Glauber dynamics of the hard-core gas on the honeycomb lattice

Every site of the honeycomb lattice (each site has 3 neighbours) has a particle (●) or none (○). A configuration's weight has a factor 0 per bond with both ends occupied. At rate 1 each site is redrawn given the rest. Bound the generator's least nonzero decay rate Δ, for all large periodic systems whose sides are multiples of 6 cells.

All bounds and ranges are rounded outwards (lower limits down, upper ones up). The percentage width comes from the printed bounds.

Dobrushin's bound. A one-site difference between two coupled copies heals at rate 1. It spreads to a neighbour no faster than its influence, the total variation by which it changes that neighbour's law. So Δ ≥ 1 − Σ influence. Throughout, outside neighbours are treated as independent, even if shared or adjacent, which only adds cases. A site's law, as one neighbour (the partner) changes, with one row for each value of its odds:
other neighbours | odds ●:○ without the partner | P(●) if the partner is ●, ○ | influence
●● | 0:1 | 0, 0 | 0
○○ | 1:1 | 0, 1/2 | 1/2
Here 1 − (3·1/2) is −1/2, so it fails.

Pairs. Minus the generator is a sum H of projectors hₓ = 1 − (conditional average over site x), which commute unless adjacent, so H² ≥ H + Σ{h,h′} over bonds. Also {h,h′} ≥ −c(h + h′), with c the two sites' maximal correlation given the rest. The largest distinct values:
their odds without each other | joint weights | c²
1:1, 1:1 | [[0,1], [1,1]] | 1²/(1·2·1·2) = 1/4
So the largest c equals the largest influence, and this gains nothing on Dobrushin.

Clusters. A semidefinite program shares the products in H² among the bonds and the connected sets of k sites, so that each set's Σb{h,h′} + Σah is ≥ 0 for every boundary. Then Δ ≥ 1 − Σa, summed over the sets that contain a site.
k | shapes | boundary cases | Δ ≥ (each a constant) | Δ ≥ (each a depends on the neighbours) | unknowns in the latter | seconds
2 | 1 | 2 | fails (≈ −0.50) | fails (≈ −0.50) | 1 | 0.01
3 | 1 | 7 | fails (≈ −0.10) | fails (≈ −0.10) | 5 | 0.02
4 | 2 | 15 | 0.0793 | 0.0793 | 11 | 0.03
5 | 2 | 33 | 0.0939 | 0.0939 | 21 | 0.08
Without the positive products of non-neighbours, k = 5 gives none.

Upper bound. Δ ≤ ⟨H²⟩/⟨H⟩ for any test function. Take Σεₓuₓ, with u = 1, 0 on ●, ○ and ε alternating in sign. With dₓ = hₓuₓ, the ratio is 1 + 2Σ_bonds Re(ε*ε′)⟨dd′⟩/Σ_sites |ε|²⟨d²⟩. Each average lies between its extremes over all boundary conditions of a surrounding patch:
patch | ⟨d²⟩ | ⟨dd′⟩ | Δ ≤
6 sites (<0.01 s) | 0.055 to 0.223 | 0.0104 to 0.0834 | 0.861
10 sites (0.01 s) | 0.055 to 0.17 | 0.0104 to 0.0715 | 0.817
14 sites (0.02 s) | 0.06 to 0.17 | 0.0104 to 0.0378 | 0.817
20 sites (0.3 s) | 0.098 to 0.17 | 0.0156 to 0.0378 | 0.725
Per cell, the last is 1 + (−6·0.0156)/(2·0.17). So 0.0939 ≤ Δ ≤ 0.725, a width of 87% of the upper bound.